Which operators carry a lower bound: 8 electrons in 6 orbitals of [F···CH₃···SH]⁻ with C 1.56 Å from F and 2.50 Å from S

The reacting complex [F···CH₃···SH]⁻, with C 1.56 Å from F and 2.50 Å from S, in a straight line. Bond lengths in Å: C–H3 1.08. We keep 8 electrons in 6 atom-centred combinations of RHF/6-31G* orbitals, and freeze the other 28. They are 1 = s(F), 2 = p(C→F), 3 = sp(F→C), 4 = sp(C→H3), 5 = s(H3), 6 = pz(F).

Let a_p and b_p remove an up and a down electron from orbital p, and E_pq = a_p†a_q + b_p†b_q. Then H = Σ h_pq E_pq + ½ Σ (pq|rs) (E_pq E_rs − δ_qr E_ps) is defined by these rounded integrals, with h_pq = h_qp and (pq|rs) = (qp|rs) = (rs|pq). Any others are set to zero. That can drop small repulsion integrals, apart from their mean field, which we add to h. With that and the rounding, this H is only a model of the active space. Energies are in millihartree.
h11 = −5384, h22 = −2947, h33 = −5197, h44 = −2867, h55 = −2275, h66 = −4791, h12 = −180, h13 = −429, h14 = −4, h15 = −39, h16 = 12, h23 = −356, h24 = −263, h25 = −37, h26 = 9, h34 = 1, h35 = −16, h36 = 8, h45 = −444, h46 = 48, h56 = 1
(11|11) = 976, (11|22) = 328, (11|33) = 789, (11|44) = 279, (11|55) = 229, (11|66) = 842, (22|22) = 661, (22|33) = 450, (22|44) = 622, (22|55) = 375, (22|66) = 368, (33|33) = 1071, (33|44) = 363, (33|55) = 272, (33|66) = 845, (44|44) = 816, (44|55) = 505, (44|66) = 310, (55|55) = 829, (55|66) = 250, (66|66) = 888
(13|13) = 78, (16|16) = 148, (23|23) = 14, (24|24) = 65, (36|36) = 73, (45|45) = 15
(11|12) = 35, (11|13) = −63, (11|14) = 9, (11|15) = 10, (11|23) = −8, (11|24) = 29, (11|34) = −15, (22|12) = −34, (22|13) = 40, (22|23) = 19, (22|24) = 30, (22|45) = −11, (33|12) = 8, (33|13) = 92, (33|23) = 20, (33|24) = 46, (33|34) = −13, (44|12) = −33, (44|13) = 30, (44|14) = −10, (44|24) = 13, (44|45) = 11, (44|46) = 11, (55|12) = −13, (55|13) = 18, (55|15) = −12, (55|16) = −13, (55|24) = 12, (55|25) = −15, (55|26) = −9, (55|36) = −10, (55|45) = 28, (66|12) = 19, (66|13) = 33, (66|15) = 8, (66|24) = 34, (66|34) = −13
(12|13) = −11, (13|23) = 10, (16|26) = 9, (16|36) = 53, (23|24) = 11

E₀ is the lowest energy of this finite-basis H for 8 electrons with total spin 0. ⟨H⟩ is linear in the moments γ_pq = ⟨E_pq⟩ and Γ(pq|rs) = ⟨E_pq E_rs⟩ − δ_qr γ_ps, the spin-free one- and two-electron reduced density matrices (RDMs). As H is real, we can take the state to be real, with γ_pq = γ_qp and Γ(pq|rs) = Γ(rs|pq) = Γ(qp|sr). Minimizing ⟨H⟩ over all values of the moments that meet a chosen set of necessary conditions is a semidefinite program, and gives a lower bound (the variational 2-RDM method, or bootstrap).

Our operators are the excitations E_pq, the triplet excitations M_pq = √6 b_p†a_q, the singlet pairs S_pq = b_q a_p + b_p a_q, the triplet pairs T_pq = √6 a_q a_p, the hole pairs S† and T†, and c_p = √2 a_p and c†. The square roots only clear fractions. Averaging a state over all directions of its spin leaves γ and Γ unchanged, so we always do so, for trial states too. Then γ and Γ determine the averages of our operators' products. Normal ordering gives
⟨E_pq†E_rs⟩ = δ_pr γ_qs + Γ(qp|rs)
⟨M_pq†M_rs⟩ = 3δ_pr γ_qs − Γ(qp|rs) − 2Γ(qs|rp)

The N-representability conditions that we impose are:
- Sum rules, two for the number of electrons and one for the total spin: Σ γ_pp = 8, Σ_r Γ(pq|rr) = 7γ_pq and Σ_r Γ(pr|rq) = −2γ_pq.
- Box bounds: 0 ≤ γ_pp ≤ 2, 0 ≤ Γ(pp|qq) ≤ 4, and any other γ is within ±1 and Γ within ±2.
- ⟨A†A⟩ ≥ 0 for each single operator A above.
- The square O†O has ⟨O†O⟩ ≥ 0 for every real combination O of the operators in a chosen basis, so that their moment matrix ⟨A†B⟩ is positive semidefinite. It has a block for each type of operator, and the constant 1 counts as type E. Complete blocks give the P (S, T), Q (S†, T†) and G (E, M) conditions.

This H is small enough to diagonalize, so we do that first. To make a trial state, we take the main kets of the exact lowest state, and optimize and round their amplitudes. This trial state, which we don't normalize, gives an upper bound. In its kets, pq creates the singlet pair a_p†b_q† + a_q†b_p†, and pp creates a_p†b_p†.
ψ = 500|11 33 45 66⟩ + 499|11 33 44 66⟩ + 346|11 33 55 66⟩ + 332|11 23 45 66⟩ + 301|11 23 44 66⟩ + 243|11 23 55 66⟩ + 122|11 22 45 66⟩ + 106|11 22 44 66⟩ + 97|11 22 55 66⟩ + 36|11 33 44 56⟩ − 33|11 35 44 66⟩ − 24|11 33 46 55⟩ − 20|11 22 33 66⟩ + 19|11 34 55 66⟩ + 16|11 23 44 56⟩ − 16|12 33 55 66⟩ − 13|11 22 34 66⟩ + 13|11 24 35 66⟩ − 13|11 25 44 66⟩ − 13|13 22 44 66⟩ − 12|11 22 35 66⟩ − 12|12 33 45 66⟩ − 12|14 33 55 66⟩ − 11|11 23 46 55⟩ − 11|13 22 45 66⟩ + 11|15 33 44 66⟩ + 8|11 24 55 66⟩ − 8|22 33 45 66⟩ − 7|22 33 55 66⟩ − 6|11 22 33 45⟩ + 6|11 24 33 66⟩ − 6|14 23 55 66⟩ − 6|22 33 44 66⟩ − 5|11 22 33 44⟩ − 5|11 22 33 55⟩ + 5|11 22 44 56⟩ + 5|11 25 33 66⟩ − 5|13 22 55 66⟩ − 4|11 22 46 55⟩ + 4|15 23 44 66⟩
Its energy is U ≈ −20880.413, and its correlation energy, counted from the determinant of its most occupied natural orbitals, is 33. The orbitals hold 2.00, 0.50, 1.50, 1.12, 0.88 and 2.00 electrons. By the gap we mean U minus the lower bound, and by a gain or loss a rise or fall of the lower bound. We also use E₀ to judge our progress and decide when to stop.

We start with all 157 operators in the basis. The bound is then −20881.673, and the gap is 1.260. Adding the T1 and T2 conditions as well, ⟨O†O + OO†⟩ ≥ 0 for every cubic O, would leave 0.156. The question is which of our operators the bound needs, if we let the gap grow to a limit of about 4.1. Choices are made before rounding, and ties or very near ties are broken arbitrarily. Gains, losses and computed bounds follow from the rounded gaps, so a very small gain or loss shows as zero. Moments, matrix entries, weights and other diagnostics are each rounded from unrounded values, so they can disagree in the last digits, or show as zero when small. Numbers are computed in floating point unless they are called proved. Proved bounds are rounded outwards, and the windows between them come from the printed numbers, as do percentages. By the minimizer we mean the optimal moments, taken near their analytic centre if they aren't unique.

Leaving aside the smallest blocks:
block | operators | gap without it | gap with no other block
E | 37 | 23.90 | 61.3
M | 36 | 3.73 | 66.6
S | 21 | 1.765 | 2948
S† | 21 | 3.63 | 1162
T | 15 | 1.260 | 4758
T† | 15 | 1.640 | 4130

The dual solution is a certificate: it writes ⟨H⟩ as the bound plus nonnegative terms, such as weighted squares. A term's slack is its value in ψ, so the slacks add up to the gap and show where the bound, or ψ, falls short. In a tight certificate, an operator's square can therefore have a large weight only if the operator nearly annihilates ψ. A certificate's split into squares isn't unique, so squares that we quote in different places can come from different splits.

These are some of the certificate's main squares:
weight | operator | slack
402 | E55 + 0.34 E45 + 0.32 E13 − 1.78 + … | 0.23
285 | E44 − 0.46 E45 + 0.45 E22 − 1.64 + … | 0.11
126 | E13 + 0.63 E22 + 0.51 E32 − 1.16 + … | 0.17
116 | M12 + 0.41 M32 + 0.34 M22 + 0.24 M44 + … | 0.01
100 | S45† + 0.69 S44† + 0.54 S55† + 0.16 S56† + … | 0.05
78 | M44 + 0.61 M55 + 0.47 M33 + 0.45 M66 + … | 0.14
65 | M32 − 0.49 M33 − 0.32 M64 + 0.27 M22 + … | 0.04
21 | M55 + 0.97 M45 + 0.44 M33 − 0.32 M54 + … | 0.03
The operator E44 − 1.1 E45 takes an electron from the antibonding combination of sp(C→H3) and s(H3), φ4 − 1.1φ5 (where φ_p is orbital p), which holds only 0.02 electrons. So its square averages to only 0.059 in ψ, against 1.7 for E44 alone.
Since E13 puts an electron into the nearly full s(F), it nearly annihilates ψ, and its square averages to only 0.0024 there.
The operator M22 + 1.8 M32 puts an electron into the bonding combination of p(C→F) and sp(F→C), φ2 + 1.8φ3, which already holds 1.98 electrons. So its square averages to only 0.16 in ψ, against 1.3 for M22 alone.

We first remove the whole of blocks T, c and c†, which leaves a gap of 1.260. We then try removing each operator in turn, and drop E11, E16, E61, M11, M16, M26, M61, M65, S13, S14, S15, S16, S26, S36, S56 and T15†, which add little. That leaves a gap of 1.280. From here we remove one operator at a time. Removing an operator is like adding an infinite ε to its diagonal entry in the moment matrix. As ε grows, the bound falls at the rate Z, the operator's diagonal entry in the certificate's Gram matrix. But Z shrinks as other operators take over, at first over the range r = −Z/(dZ/dε). So Zr is a rough guide to the loss. It is usually too low, and far too low if the others can't take over fully. One extra solve gives Z and r for every operator, from the interior-point solver's Hessian on the central path at a barrier weight of gap/200. The first time, we try every removal by solving again. After that we try the four with the least Zr, five at random, and those that lost least when last tried. We take the one that loses least, and the tables show it with a random sample of the others that we tried.

Next we remove these, with the gap after each: M34 → 1.282; E14 → 1.285; M41 → 1.288; E26 → 1.292; M35 → 1.296; E66 → 1.301; M63 → 1.308; E31 → 1.316; M46 → 1.325; M56 → 1.330; M24 → 1.339; M52 → 1.346.

With 102 operators left, the gap is 1.346. We try 14 removals, and show 8.
operator | Z | r | Zr | loss
E15 | 29 | 0.00049 | 0.014 | 0.023
M12 | 59 | 0.00027 | 0.016 | 0.019
M22 | 35 | 0.00045 | 0.016 | 0.009
S14† | 64 | 0.00023 | 0.015 | 0.020
S44† | 58 | 0.0045 | 0.26 | 0.412
T12† | 173 | 0.00060 | 0.10 | 0.070
T46† | 12 | 0.0010 | 0.012 | 0.058
T56† | 8.3 | 0.0014 | 0.012 | 0.043
We remove M22, which flips the spin in p(C→F). That makes M33 matter more: its loss rises from 0.017 to 0.138.

With 101 operators left, the gap is 1.355. We try 20 removals, and show 5.
operator | Z | r | Zr | loss
E46 | 0.74 | 0.025 | 0.019 | 0.027
M13 | 50 | 0.00025 | 0.013 | 0.012
M42 | 0.41 | 0.029 | 0.012 | 0.019
S35 | 2.5 | 0.011 | 0.028 | 0.045
S66 | 0.0078 | 2.3 | 0.018 | 0.019
We remove M13, which moves an electron from sp(F→C) to s(F) and flips its spin.

With 100 operators left, the gap is 1.367. We try 10 removals, and show 6.
operator | Z | r | Zr | loss
E56 | 0.43 | 0.033 | 0.014 | 0.016
M15 | 8.0 | 0.0026 | 0.021 | 0.019
S34 | 2.2 | 0.014 | 0.031 | 0.060
T45† | 13 | 0.0013 | 0.017 | 0.231
T46† | 13 | 0.00090 | 0.012 | 0.060
T56† | 7.7 | 0.0015 | 0.012 | 0.047
We remove E56, which moves an electron from pz(F) to s(H3).

Next we remove these, with the gap after each: M51 → 1.398; S66 → 1.416; S11 → 1.431; M42 → 1.452; M14 → 1.472; M15 → 1.483.

With 93 operators left, the gap is 1.483. We try 11 removals, and show 8.
operator | Z | r | Zr | loss
E15 | 21 | 0.0010 | 0.021 | 0.060
E34 | 12 | 0.0066 | 0.079 | 0.222
M12 | 46 | 0.00027 | 0.012 | 0.017
M43 | 0.39 | 0.043 | 0.017 | 0.022
M62 | 24 | 0.00089 | 0.021 | 0.022
S33 | 0.89 | 0.014 | 0.012 | 0.024
T14† | 7.9 | 0.0017 | 0.013 | 0.054
T46† | 17 | 0.00090 | 0.015 | 0.050
We remove M12, which moves an electron from p(C→F) to s(F) and flips its spin.
The new minimizer has Γ(11|22) = 1.008 (1.003 in ψ) and Γ(12|54) = 0.0040 (0.0072 in ψ; coefficient 0 in ⟨H⟩). For A = M12, B = M45, C = M55 and D = M31,
⟨A†A⟩ = 3γ22 − 2Γ(11|22) − Γ(12|21) = 0.0028
⟨A†B⟩ = −Γ(12|54) − 2Γ(14|52) = 0.0003, ⟨B†B⟩ = 3γ55 − 2Γ(44|55) − Γ(45|54) = 0.8972
⟨A†C⟩ = −Γ(12|55) − 2Γ(15|52) = 0.0051, ⟨B†C⟩ = −3Γ(45|55) = −1.2513, ⟨C†C⟩ = 3γ55 − 3Γ(55|55) = 1.7509
⟨A†D⟩ = −3Γ(12|13) = −0.038, ⟨B†D⟩ = −Γ(13|45) − 2Γ(15|43) = −0.002, ⟨C†D⟩ = −Γ(13|55) − 2Γ(15|53) = −0.002, ⟨D†D⟩ = 3γ11 − 2Γ(11|33) − Γ(13|31) = 1.51
So O = A − 0.8B − 0.57C + 0.02D has ⟨O†O⟩ = −0.0024, against 0.0030 in ψ.

Next we remove these, with the gap after each: M62 → 1.521; M36 → 1.523; M43 → 1.543; M53 → 1.546.

With 88 operators left, the gap is 1.546. We try 10 removals, and show 6.
operator | Z | r | Zr | loss
E52 | 17 | 0.0081 | 0.14 | 0.183
E63 | 18 | 0.00079 | 0.014 | 0.026
E64 | 22 | 0.00068 | 0.015 | 0.018
M21 | 0.38 | 0.11 | 0.042 | 0.064
S24 | 6.1 | 0.0048 | 0.029 | 0.059
T14† | 8.3 | 0.0017 | 0.014 | 0.081
We remove E64, which moves an electron from sp(C→H3) to pz(F).

Next we remove S33, which leaves a gap of 1.586.

With 86 operators left, the gap is 1.586. We try 13 removals, and show 7.
operator | Z | r | Zr | loss
E15 | 28 | 0.0010 | 0.028 | 0.063
E51 | 0.78 | 0.030 | 0.023 | 0.029
E63 | 17 | 0.0010 | 0.017 | 0.036
M23 | 6.1 | 0.018 | 0.11 | 0.162
S34 | 1.7 | 0.020 | 0.034 | 0.058
S46 | 0.059 | 0.43 | 0.025 | 0.035
T14† | 8.7 | 0.0016 | 0.014 | 0.110
We remove E51, which moves an electron from s(F) to s(H3).

Next we remove S46, which leaves a gap of 1.648.

With 84 operators left, the gap is 1.648. We try 12 removals, and show 9.
operator | Z | r | Zr | loss
E22 | 104 | 0.0025 | 0.26 | 0.822
E36 | 0.22 | 0.23 | 0.051 | 0.072
E62 | 18 | 0.00082 | 0.015 | 0.049
E63 | 14 | 0.00095 | 0.013 | 0.027
M21 | 0.40 | 0.11 | 0.044 | 0.070
S15† | 169 | 0.0017 | 0.29 | 0.289
T14† | 8.5 | 0.0018 | 0.015 | 0.118
T16† | 258 | 0.00024 | 0.062 | 0.150
T46† | 15 | 0.0014 | 0.021 | 0.190
We remove E63, which moves an electron from sp(F→C) to pz(F).

With 83 operators left, the gap is 1.675. We try 11 removals, and show 8.
operator | Z | r | Zr | loss
E41 | 0.070 | 0.51 | 0.036 | 0.051
E62 | 23 | 0.00071 | 0.016 | 0.039
E65 | 52 | 0.00076 | 0.040 | 0.158
M64 | 9.1 | 0.0023 | 0.021 | 0.059
S24† | 12 | 0.011 | 0.13 | 0.333
S45† | 93 | 0.0071 | 0.66 | 1.056
T14† | 8.6 | 0.0018 | 0.015 | 0.121
T23† | 252 | 0.019 | 4.8 | 1.42
We remove E62, which moves an electron from p(C→F) to pz(F).
The new minimizer has Γ(26|35) = −0.0029 (0.0002 in ψ; coefficient 0 in ⟨H⟩) and Γ(35|53) = −0.677 (−0.666 in ψ; coefficient 0 in ⟨H⟩). For A = E62, B = E35, C = E24 and D = E36,
⟨A†A⟩ = γ22 + Γ(26|62) = 0.0009
⟨A†B⟩ = Γ(26|35) = −0.0029, ⟨B†B⟩ = γ55 + Γ(35|53) = 0.2072
⟨A†C⟩ = Γ(24|26) = −0.0011, ⟨B†C⟩ = Γ(24|53) = −0.4046, ⟨C†C⟩ = γ44 + Γ(24|42) = 0.820
⟨A†D⟩ = Γ(26|36) = 0.013, ⟨B†D⟩ = γ56 + Γ(35|63) = 0.013, ⟨C†D⟩ = Γ(24|63) = 0.024, ⟨D†D⟩ = γ66 + Γ(36|63) = 0.50
So O = A + 0.5B + 0.25C − 0.05D has ⟨O†O⟩ = −0.0020, against 0.0039 in ψ.

Next we remove these, with the gap after each: S35 → 1.762; S34 → 1.782; S12 → 1.821.

With 79 operators left, the gap is 1.821. We try 15 removals, and show 5.
operator | Z | r | Zr | loss
E15 | 30 | 0.0012 | 0.036 | 0.092
E41 | 0.071 | 0.49 | 0.035 | 0.049
S33† | 130 | 0.0040 | 0.52 | 302
T14† | 9.2 | 0.0017 | 0.016 | 0.167
T23† | 249 | 0.019 | 4.7 | 1.47
We remove E41, which moves an electron from s(F) to sp(C→H3).

Next we remove these, with the gap after each: M64 → 1.923; M31 → 1.981; E13 → 2.040.

With 75 operators left, the gap is 2.040. We try 12 removals, and show 8.
operator | Z | r | Zr | loss
E36 | 0.18 | 0.28 | 0.050 | 0.091
M55 | 25 | 0.0056 | 0.14 | 0.184
M66 | 9.1 | 0.0046 | 0.042 | 0.071
S12† | 85 | 0.00025 | 0.021 | 76.5
S23† | 54 | 0.0050 | 0.27 | 45.8
T14† | 13 | 0.0017 | 0.022 | 0.210
T23† | 248 | 0.021 | 5.2 | 1.49
T56† | 21 | 0.0027 | 0.057 | 0.266
We remove M66, which flips the spin in pz(F).

Next we remove S24, which leaves a gap of 2.191.

With 73 operators left, the gap is 2.191. We try 12 removals, and show 8.
operator | Z | r | Zr | loss
E15 | 35 | 0.0013 | 0.046 | 0.159
E36 | 0.19 | 0.27 | 0.051 | 0.094
M25 | 0.058 | 1.1 | 0.064 | 0.075
M32 | 66 | 0.0066 | 0.44 | 0.83
S12† | 89 | 0.00027 | 0.024 | 76.4
S24† | 14 | 0.014 | 0.20 | 0.85
T26† | 141 | 0.0062 | 0.87 | 0.646
T46† | 18 | 0.0012 | 0.022 | 0.120
We remove M25, which moves an electron from s(H3) to p(C→F) and flips its spin.

With 72 operators left, the gap is 2.266. We try 11 removals, and show 7.
operator | Z | r | Zr | loss
M23 | 2.4 | 0.027 | 0.065 | 0.089
S45 | 30 | 0.0083 | 0.25 | 0.556
S55 | 18 | 0.0057 | 0.10 | 0.122
S12† | 90 | 0.00026 | 0.023 | 76.4
S13† | 472 | 0.0050 | 2.4 | 864
T14† | 11 | 0.0019 | 0.021 | 0.203
T46† | 19 | 0.0012 | 0.023 | 0.142
We remove M23, which moves an electron from sp(F→C) to p(C→F) and flips its spin.
The new minimizer has Γ(44|55) = 0.593 (0.588 in ψ) and Γ(24|53) = −0.408 (−0.413 in ψ; coefficient 0 in ⟨H⟩). For A = M45, B = M55, C = M33 and D = M23,
⟨A†A⟩ = 3γ55 − 2Γ(44|55) − Γ(45|54) = 0.89034
⟨A†B⟩ = −3Γ(45|55) = −1.24927, ⟨B†B⟩ = 3γ55 − 3Γ(55|55) = 1.7564
⟨A†C⟩ = −Γ(33|45) − 2Γ(34|53) = 0.0035, ⟨B†C⟩ = −Γ(33|55) − 2Γ(35|53) = 0.0458, ⟨C†C⟩ = 3γ33 − 3Γ(33|33) = 1.3336
⟨A†D⟩ = −Γ(23|54) − 2Γ(24|53) = −0.0444, ⟨B†D⟩ = −Γ(23|55) − 2Γ(25|53) = −0.0269, ⟨C†D⟩ = −3Γ(23|33) = −2.0381, ⟨D†D⟩ = 3γ33 − 2Γ(22|33) − Γ(23|32) = 3.152
So O = A + 0.7B + 0.3C + 0.22D has ⟨O†O⟩ = −0.00094, against 0.0045 in ψ.

Next we remove S55, which leaves a gap of 2.434.

With 70 operators left, the gap is 2.434. We try 16 removals, and show 6.
operator | Z | r | Zr | loss
E65 | 46 | 0.0013 | 0.060 | 0.186
M21 | 0.016 | 2.3 | 0.037 | 0.036
M44 | 36 | 0.0078 | 0.28 | 0.313
S12† | 110 | 0.00026 | 0.029 | 76.5
S16† | 414 | 0.00015 | 0.062 | 186.0
T25† | 2.6 | 0.042 | 0.11 | 0.220
We remove M21, which moves an electron from s(F) to p(C→F) and flips its spin.
The new minimizer has Γ(22|33) = 0.448 (0.443 in ψ) and Γ(23|32) = 0.439 (0.435 in ψ; coefficient 14 in ⟨H⟩). For A = M32, B = M33, C = M54 and D = M21,
⟨A†A⟩ = 3γ22 − 2Γ(22|33) − Γ(23|32) = 0.18152
⟨A†B⟩ = 3γ23 − 3Γ(23|33) = 0.4882, ⟨B†B⟩ = 3γ33 − 3Γ(33|33) = 1.3328
⟨A†C⟩ = −Γ(23|54) − 2Γ(24|53) = −0.052, ⟨B†C⟩ = −Γ(33|45) − 2Γ(34|53) = 0.007, ⟨C†C⟩ = 3γ44 − 2Γ(44|55) − Γ(45|54) = 1.61
⟨A†D⟩ = −3Γ(12|32) = −0.075, ⟨B†D⟩ = −Γ(12|33) − 2Γ(13|32) = 0.047, ⟨C†D⟩ = −Γ(12|54) − 2Γ(14|52) = −0.01, ⟨D†D⟩ = 3γ11 − 2Γ(11|22) − Γ(12|21) = 4.48
So O = A − 0.37B + 0.03C + 0.02D has ⟨O†O⟩ = −0.0010, against 0.0023 in ψ.

Next we remove E36, which leaves a gap of 2.582.

With 68 operators left, the gap is 2.582. We try 18 removals, and show 6.
operator | Z | r | Zr | loss
E24 | 27 | 0.019 | 0.51 | 0.73
E52 | 17 | 0.019 | 0.32 | 0.52
E65 | 38 | 0.0010 | 0.038 | 0.195
M55 | 11 | 0.0072 | 0.079 | 0.074
T16† | 253 | 0.00033 | 0.083 | 0.81
T46† | 20 | 0.0015 | 0.030 | 0.153
We remove M55, which flips the spin in s(H3). That makes M44 matter more: its loss rises from 0.363 to 1.58.
The new minimizer has Γ(44|55) = 0.593 (0.588 in ψ) and Γ(25|43) = −0.420 (−0.407 in ψ; coefficient 0 in ⟨H⟩). For A = M45, B = M55 and C = M32,
⟨A†A⟩ = 3γ55 − 2Γ(44|55) − Γ(45|54) = 0.8912
⟨A†B⟩ = −3Γ(45|55) = −1.2517, ⟨B†B⟩ = 3γ55 − 3Γ(55|55) = 1.7562
⟨A†C⟩ = −Γ(23|45) − 2Γ(25|43) = 0.045, ⟨B†C⟩ = −Γ(23|55) − 2Γ(25|53) = −0.037, ⟨C†C⟩ = 3γ22 − 2Γ(22|33) − Γ(23|32) = 0.18
So O = A + 0.7B − 0.1C has ⟨O†O⟩ = −0.0027, against 0.0049 in ψ.

Next we remove these, with the gap after each: M33 → 2.728; T46† → 2.899; T25† → 3.02; T35† → 3.22; S25 → 3.50; E33 → 3.82.

Every removal that we try now would take the gap past our limit, so we stop. A check of all the removals shows that the cheapest, of S45, would raise it to 4.26. We end with these 61 operators, for which the bound is −20884.23 and the gap is 3.82:
Complete blocks: S†
Block E: all but E11, E13, E14, E16, E26, E31, E33, E36, E41, E51, E56, E61, E62, E63, E64 and E66
Block M: M32, M44, M45, M54
Block S: S22, S23, S44, S45
Block T†: all but T15†, T25†, T35† and T46†

Losses don't add. Two operators that can stand in for each other lose more together than the sum, and two that need each other lose less. We try a random 40 of the 1150 pairs that share an orbital or a block. These are the three that lose most relative to the sum, the two that lose least, and two more at random:
A | B | without A | without B | without both
E25 | S25† | 1.61 | 12.24 | 41.1
E34 | S35† | 1.26 | 14.72 | 37.8
E35 | E46 | 6.98 | 0.93 | 42.3
E46 | S44 | 0.93 | 0.61 | 1.52
E53 | T13† | 0.85 | 10.03 | 11.35
M32 | M45 | 1.46 | 0.84 | 1.76
S11† | S66† | 504 | 693 | 898

The sum-of-squares certificate for the conditions that we chose, rounded to rational numbers and verified in exact arithmetic, proves E₀ ≥ −20884.24. These are some of its main squares:
weight | operator | slack
405 | E55 + 0.5 E22 + 0.45 E32 − 1.93 + … | 0.44
336 | E44 + 0.59 E22 − 0.43 E45 − 1.6 + … | 0.18
303 | S12† + 0.28 S23† + 0.17 S22† − 0.05 S33† + … | 0.04
76 | M44 + 0.71 M54 − 0.46 M45 + 0.17 M32 | 0.43
65 | E22 + 0.82 E32 + 0.55 E42 − 1.03 + … | 0.58
34 | E35 − 0.72 E34 − 0.56 E42 − 0.5 E52 + … | 0.19
The operator S23† + 0.6 S22† puts an electron into the bonding combination of sp(F→C) and p(C→F), φ3 + 0.6φ2, which already holds 1.98 electrons. So its square averages to only 0.0093 in ψ, against 0.88 for S23† alone.

With the trial state, we have proved −20884.24 ≤ E₀ ≤ −20880.41, a window of 3.83, or 12% of ψ's correlation energy. Our earlier diagonalization gave E₀ ≈ −20880.57, so the lower bound is off by 3.67 and the upper by 0.16.